Is there a complete gap above band 4 of a tetragonal lattice with space group P4₃2₁2?

An atom in the infinite continuum has H = −∇² + V with

V = −1.5 (sin x cos z − sin x sin z + sin y cos z + sin y sin z) − [sin(x + y) cos z + sin(x − y) sin z].

The coordinates are the phases bᵢ·r of the cell's reciprocal basis, so ∇² = ∂x² + ∂y² + 0.75∂z², with energies in units of ħ²b₁²/2m. Reciprocal vectors G = (h, j, l) have integer entries, and |G|² = h² + j² + 0.75l². Bound Δ = min E₅(k) − max E₄(k), over the whole Brillouin zone of the primitive cell.

Bounds are rounded outwards (lower ones down, upper ones up), and squared distances are rounded up. Percentages and bounds on Δ come from the printed numbers, unless marked “before rounding” or “by slope”.

Term by term V ≥ −(1.5×4 + 1×2) = −8, and subdividing the cell proves V ≥ v = −3.49. Treated as separate oscillators (uncertified), the wells give Δ ≈ 1.6.

well at (in units of π) | per primitive cell | V | curvatures κ | quanta √(2κ) | lowest level
(0.36, 0.36, 0) | 4 | −3.48 | 1.22, 2.75, 2.90 | 1.56, 2.35, 2.41 | −0.32

Symmetry and time reversal leave 1/16 of the zone, a polyhedron with corners Γ = (0, 0, 0), Z = (0, 0, 1/2), X = (1/2, 0, 0), R = (1/2, 0, 1/2), M = (1/2, 1/2, 0) and A = (1/2, 1/2, 1/2), where |k|² ≤ 11/16. Plane waves up to a cutoff give upper bounds. On the rest H(k) ≥ d(G) = (|G| − |k|max)² − 3.49. If every d exceeds 0.5, subtracting Σ V|G⟩⟨G|V/(d − 0.5) over them (Schur) gives a lower matrix, whose levels below 0.5 are lower bounds at every k. Where a coarse search puts the edges, the two matrices give:

G² up to | waves | least d | E₄ at Γ | E₅ at Γ
3 | 29 | (√4 − 0.829)² − 3.49 ≈ −2.1 | ≤ −0.122, no lower bound | ≤ 0.353, no lower bound
5.75 | 81 | (√6.75 − 0.829)² − 3.49 ≈ −0.4 | ≤ −0.251, no lower bound | ≤ 0.165, no lower bound
9.75 | 147 | (√10 − 0.829)² − 3.49 ≈ 2.0 | [−0.324, −0.311] | [0.098, 0.130]
14.75 | 277 | (√15.75 − 0.829)² − 3.49 ≈ 6.4 | [−0.31490, −0.31408] | [0.12375, 0.12448]
20 | 455 | (√20.75 − 0.829)² − 3.49 ≈ 10.4 | [−0.314428, −0.314405] | [0.124186, 0.124205]

With 455 waves, the symmetry points and corners show that Δ ≤ 0.125 + 0.315 = 0.44:

k | levels for V = 0 | lower bands, roughly | E₄ | E₅
Γ | 0, 3/4 (×2), 1 (×4) | −1.09, −0.74, −0.74 | [−0.315, −0.314] | [0.124, 0.125]
Z | 3/16 (×2), 19/16 (×8) | −1.00, −1.00, −0.45 | [−0.453, −0.451] | [0.221, 0.222]
X | 1/4 (×2), 1 (×4) | −0.95, −0.95, −0.57 | [−0.572, −0.571] | [0.283, 0.284]
R | 7/16 (×4), 23/16 (×8) | −0.94, −0.94, −0.59 | [−0.594, −0.593] | [0.320, 0.321]
M | 1/2 (×4), 5/4 (×8) | −0.79, −0.79, −0.79 | [−0.788, −0.787] | [0.391, 0.392]
A | 11/16 (×8) | −0.79, −0.79, −0.79 | [−0.788, −0.787] | [0.381, 0.383]

In between, use that H(k) − |k|² is affine in k. Cut the domain into eight cells and freeze the four lowest states of each centre. Their top Ritz value is at least E₄ and convex in k, so the corners prove E₄ ≤ −0.109:

corners (worst 6 cells) | top Ritz value there
Γ, Z, R, (1/4, 1/4, 1/4) | −0.109, −0.310, −0.408, −0.426
Γ, X, (1/4, 1/4, 0), (1/4, 1/4, 1/4) | −0.143, −0.439, −0.451, −0.443
Γ, X, (1/4, 0, 1/4), (1/4, 1/4, 1/4) | −0.154, −0.455, −0.408, −0.420
(1/4, 1/4, 1/4), Z, R, A | −0.467, −0.223, −0.476, −0.605
(1/4, 1/4, 1/4), X, M, A | −0.467, −0.365, −0.686, −0.619
(1/4, 1/4, 1/4), X, R, A | −0.468, −0.398, −0.478, −0.594

For E₅, cut the domain afresh, and in each cell add to the lower matrix a large multiple of the projector on the centre's four lowest states. That has rank four, so the least eigenvalue μ is still at most E₅. For any point c, μ − |k − c|² is concave in k, so its least value at the corners bounds the whole cell. With rounded entries this gives E₅ ≥ 0.034:

corners (worst 6 cells) | μ there | c | squared distance to c | least difference
Γ, Z, R, (1/4, 1/4, 1/4) | 0.069, 0.166, 0.267, 0.188 | (0.14, 0, 0.14) | 0.035, 0.117, 0.227, 0.084 | 0.034
(1/4, 1/4, 1/4), Z, R, A | 0.212, 0.098, 0.249, 0.257 | (0.17, 0.17, 0.5) | 0.060, 0.058, 0.138, 0.218 | 0.039
Γ, X, (1/4, 1/4, 0), (1/4, 1/4, 1/4) | 0.049, 0.236, 0.201, 0.212 | (0.06, 0, 0) | 0.004, 0.194, 0.099, 0.146 | 0.042
Γ, X, (1/4, 0, 1/4), (1/4, 1/4, 1/4) | 0.056, 0.245, 0.190, 0.195 | (0.06, 0, 0) | 0.004, 0.194, 0.083, 0.146 | 0.049
(1/4, 1/4, 1/4), X, M, A | 0.201, 0.151, 0.340, 0.255 | (0.5, 0.19, 0.19) | 0.069, 0.064, 0.124, 0.169 | 0.086
(1/4, 1/4, 1/4), X, R, A | 0.205, 0.198, 0.254, 0.241 | (0.5, 0.23, 0.23) | 0.064, 0.093, 0.108, 0.128 | 0.105

Conversely, E₄ ≥ −0.314428 at Γ and E₅ ≤ 0.124205 there too, so Δ ≤ 0.438633. The slack is the distance to that, as a share of its size. Now bisect the worst cell repeatedly, each half keeping its parent's bound if that is better. Here the corner values and distances aren't rounded. For comparison, the last column uses only that √(E + 3.49) has slope at most 1 in k, with at least as many cells.

cells | max E₄ ≤ | min E₅ ≥ | Δ ≥ | slack | time | Δ ≥, by slope
3 + 3 | 0.025 | −0.117 | −0.142 | 132% | 2.1 s | −2.662
8 + 8 | −0.109 | 0.036 | 0.145 | 67% | 7.3 s | −1.938
40 + 40 | −0.305 | 0.121 | 0.426 | 2.9% | 43 s | −0.839
200 + 200 | −0.314405 | 0.124186 | 0.438591 | 0.0096% | 200 s | −0.181

So 0.438591 ≤ Δ ≤ 0.438633, and the gap is complete. Before rounding, the cutoff's uncertainty in the two levels behind the upper bound makes up nearly all of this interval. Discarding the cells whose bounds rule them out puts the maximum within 0.055 of Γ and the minimum within 0.024 of Γ, up to symmetry. The oscillator estimate is about 3.6 times the gap.

The same proof at other depths gives:

V scaled by | max E₄ | min E₅ | Δ
0.25 | [0.984, 0.985] | [0.751, 0.756] | [−0.234, −0.228]
0.5 | [0.660, 0.661] | [0.724, 0.727] | [0.063, 0.067]
0.75 | [0.215, 0.217] | [0.458, 0.459] | [0.241, 0.244]
1 | [−0.314428, −0.314405] | [0.124186, 0.124205] | [0.438591, 0.438633]

The gap opens between 0.25 and 0.5 times this depth.